Is there a gap in a chain of 3 species with biased exchange?

Each site of an infinite chain has the states |0⟩, |1⟩, |2⟩, and H = Σhᵢ, where hᵢ acts on 2 consecutive sites as P₁ + P₂ + P₃ + P₄, with orthogonal projectors on
P₁: |01⟩ − 3|10⟩
P₂: |02⟩ − 2|20⟩
P₃: |12⟩ − 2|21⟩
P₄: the span of |11⟩, |22⟩
Bound Δ, the infimum of the positive spectrum over all finite defects and domain walls between zero-energy states.

All bounds are rounded outwards (lower ones down, upper ones up). The percentage after “at least” comes from the printed bounds, and is rounded down.

The moves conserve the counts N(1) and N(2). Up to period 3, the repeating pattern on which no term acts is 0.

Upper bounds. H maps a finite defect in such patterns only to other shapes and positions of it, and any positive level among these is at least Δ (z is the Bloch phase per step, tried at ±1). A search of hundreds of defects for low levels gave these examples:
- …000 1 000… only hops, in steps of 1. On it 10H = 10 − 3z − 3z⁻¹. At z = 1 this is 2/5.
- …000 2 000… only hops, in steps of 1. On it 5H = 5 − 2z − 2z⁻¹. At z = 1 this is 1/5.

On 3 sites, h₁+h₂ splits the strings on which it acts into connected classes:
001 010 100: [[1,−3,0], [−3,10,−3], [0,−3,9]]/10, eigenvalues 0, 7/10, 13/10
002 020 200: [[1,−2,0], [−2,5,−2], [0,−2,4]]/5, eigenvalues 0, 3/5, 7/5
011 101 110: [[11,−3,0], [−3,10,−3], [0,−3,19]]/10, eigenvalues 7/10, 13/10, 2
012 021 102 120 201 210: [[3,−4,−3,0,0,0], [−4,10,0,0,−4,0], [−3,0,11,−4,0,0], [0,0,−4,10,0,−4], [0,−4,0,0,9,−3], [0,0,0,−4,−3,17]]/10, eigenvalues 0, 3/5 (×2), 7/5 (×2), 2
022 202 220 (and 2 more with this spectrum): [[6,−2,0], [−2,5,−2], [0,−2,9]]/5, eigenvalues 3/5, 7/5, 2
111 (and 1 more with this spectrum): 2

Lower bounds. Let εₘ be the least nonzero level of m consecutive terms with open ends. Terms more than 1 apart commute, so their products are ≥ 0, and ‖h‖ ≤ 1. Squaring the block and adding its translates, as Knabe did, then gives Δ ≥ (mεₘ − 1)/(m − 1). A semidefinite program also finds a γ for which H² − γH splits into positive m-term pieces and positive distant products, so Δ ≥ γ.
m | largest matrix | εₘ ≥ | in the class of | Knabe | unknowns in the program | γ | seconds
2 | 6 | 3/5 | 002 | 1/5 | 5 | 0.200000 | 0.03
3 | 12 | 0.4343 | 0002 | 0.151 | – | not run | 0.01
4 | 30 | 0.3527 | 00002 | 0.136 | – | not run | 0.03
5 | 90 | 0.3071 | 000002 | 0.133 | – | not run | 0.04
6 | 210 | 0.2792 | 0000002 | 0.135 | – | not run | 0.2

A short certificate, checked exactly, is M = {h₁,h₂} + ΣᵢΣ_P aᵢ(P) Pᵢ ≥ 0, where h = ΣP:
projector | a₁, a₂ | 1 − Σa
P₁ | 1/2, 3/10 | 1/5
P₂, P₃, P₄ | 2/5, 2/5 | 1/5
The anticommutators have total weight 1 at distance 1, as in H², and farther terms commute and have products ≥ 0. So the translates of M add up to at most H² − (1/5)H, and Δ ≥ 1/5. On each class of connected states on which a term acts, M is
001 010 100: [[3,−12,9], [−12,50,−42], [9,−42,45]]/100, characteristic polynomial x(5000x² − 4900x + 273), eigenvalues 0, 0.0593, 0.921
002 020 200: [[2,−6,4], [−6,18,−12], [4,−12,8]]/25, eigenvalues 0 (×2), 28/25
011 101 110: [[65,−48,9], [−48,66,−66], [9,−66,247]]/100, characteristic polynomial 25000x³ − 94500x² + 74765x − 6477, eigenvalues 0.0986, 0.969, 2.71
012 021 102 120 201 210: [[17,−28,−27,12,16,0], [−28,72,12,0,−52,12], [−27,12,89,−60,0,16], [12,0,−60,72,12,−84], [16,−52,0,12,51,−57], [0,12,16,−84,−57,203]]/100, characteristic polynomial x²(25x − 28)(100x³ − 392x² + 327x − 6), eigenvalues 0 (×2), 0.0188, 28/25, 1.17, 2.73
022 202 220 (and 2 more with this spectrum): [[22,−16,4], [−16,18,−22], [4,−22,58]]/25, eigenvalues 0, 28/25, 14/5
111 (and 1 more with this spectrum): 14/5

The certificate meets the last defect's level, so Δ = 1/5 exactly. The level ε₆ exceeds Δ by at least 39%.